Making a bootstrap see the offset charge of a loop of three Josephson junctions

Superconducting islands 1 and 2 and the ground, 0, are joined by the junctions 1–0, 1–2 (flux phase π) and 2–0. A junction of the default area, 1, has capacitance C and Josephson energy 0.5, in units of e²/2C. A further capacitance C joins each of 1–0 and 2–0. H = 4(n − g)ᵀc⁻¹(n − g) + V, where c is the capacitance matrix in units of C, nⱼ = −i ∂/∂φⱼ counts Cooper pairs, with no cut-off, the offset charges are g = (0.1, 0.25), and
  V = −0.5 cos φ₁ − 0.5 cos φ₂ + 0.5 cos(φ₁ − φ₂).
Bound the ground energy E₀.

Bounds, including those on the charging energy, ε and the shift, are rounded outwards (lower ones down, upper ones up). Gaps and percentages come from the printed numbers.

Here c = [3, −1; −1, 3], so the charging energy at g = 0 is 1.5n₁² + n₁n₂ + 1.5n₂². With the offsets it is 1.5n₁² + n₁n₂ + 1.5n₂² − 0.55n₁ − 0.85n₂ + 0.13375. With uⱼ = exp(iφⱼ), n − g has the same commutators as n, so squares alone can't prove more than the ground energy at g = 0. But charges are integers, which makes each of these products P nonnegative:
  n₁(n₁ − 1), n₂(n₂ − 1), (n₁ + n₂)(n₁ + n₂ − 1), (n₁ − n₂)(n₁ − n₂ + 1)

Subtracting
  0.2n₂(n₂ − 1) + 0.4(n₁ + n₂)(n₁ + n₂ − 1)
leaves the charging energy 1.1n₁² + 0.2n₁n₂ + 0.9n₂² − 0.15n₁ − 0.25n₂ + 0.13375, which is at least 0.1129 for all real n. Its offset can only raise the energy, so E₀ ≥ 0.1129 + min ε, where ε is the local energy of any exp F under 1.1n₁² + 0.2n₁n₂ + 0.9n₂² + V. Take
  F = 0.29 cos φ₁ + 0.32 cos φ₂ − 0.22 cos(φ₁ − φ₂)
  ∂₁F = −0.29 sin φ₁ + 0.22 sin(φ₁ − φ₂)
  ∂₂F = −0.32 sin φ₂ − 0.22 sin(φ₁ − φ₂)
  ε = −0.135895 − 0.12468 cos φ₁ − 0.1482 cos φ₂ + 0.046255 cos 2φ₁ + 0.00928 cos(φ₁ + φ₂) + 0.09472 cos(φ₁ − φ₂) + 0.04608 cos 2φ₂ − 0.0638 cos(2φ₁ − φ₂) − 0.05632 cos(φ₁ − 2φ₂) + 0.04356 cos(2φ₁ − 2φ₂)
A sum of squares proves ε ≥ −0.3, so E₀ ≥ −0.1871. On the charge states (−1, 0), (−1, 1), (0, 0), (0, 1), (1, 0),
  H = [2.18375, −0.25, −0.25, 0, 0; −0.25, 1.83375, 0.25, −0.25, 0; −0.25, 0.25, 0.13375, −0.25, −0.25; 0, −0.25, −0.25, 0.78375, 0.25; 0, 0, −0.25, 0.25, 1.08375],
and the vector (0.1, −0.09, 1, 0.23, 0.18) gives E₀ ≤ −0.015.

Level L imposes ⟨O†O⟩ ≥ 0 on products of up to L of V's exponentials, or up to L − 1 and one charge, and ⟨O†PO⟩ ≥ 0 on products of up to L − 1. The duals are checked exactly. The gap is the distance to the best upper bound, relative to the shift E₀(g) − E₀(0) ≈ 0.113.

L | free moments | lower bound without P | with P | gap | seconds
1 | 20 | −0.26 | −0.184 | 1.2 | 0.03
2 | 98 | −0.1685 | −0.0567 | 0.027 | 0.5
3 | 248 | −0.167099 | −0.053707 | 4.9×10⁻⁴ | 10

A trial state with all |nⱼ| ≤ 15 gives E₀ ≤ −0.053652. At g = 0, the last bound without P and a similar trial state put E₀(0) in [−0.167099, −0.167055], so the shift lies in [0.113348, 0.113447]. At level 2 the heaviest term with P is about 0.39 O†PO, with P = (n₁ + n₂)(n₁ + n₂ − 1) and O ≈ 1 − 0.1u₁ − 0.1u₂ − 0.1u₂⁻¹ − 0.1u₁⁻¹ − 0.1u₁u₂⁻¹ − 0.1u₁⁻¹u₂, rounded to tenths and without any smaller terms.

kept at level 2 (selected cases) | lower bound | part of the full gain
no P | −0.1685 | 0%
only ⟨P⟩ ≥ 0 | −0.0977 | 63.3%
only single islands' P | −0.0576 | 99.2%
only P = n₁(n₁ − 1) | −0.1573 | 10.0%
only P = n₂(n₂ − 1) | −0.0975 | 63.5%
only P = (n₁ + n₂)(n₁ + n₂ − 1) | −0.0663 | 91.4%
everything | −0.0567 | 100%

The last optimum without P has ⟨n⟩ = g, and its least ⟨P⟩ is ⟨(n₁ + n₂)(n₁ + n₂ − 1)⟩ = −0.17, which no integer charge allows.

As the first offset varies, with the products P shifted to follow it:

g₁ | E₀, from level 2 and a trial state
0 | [−0.0895, −0.0869]
0.2 | [0.0004, 0.0039]
0.4 | [0.1405, 0.1440]
0.6 | [0.0277, 0.0308]
0.8 | [−0.0791, −0.0766]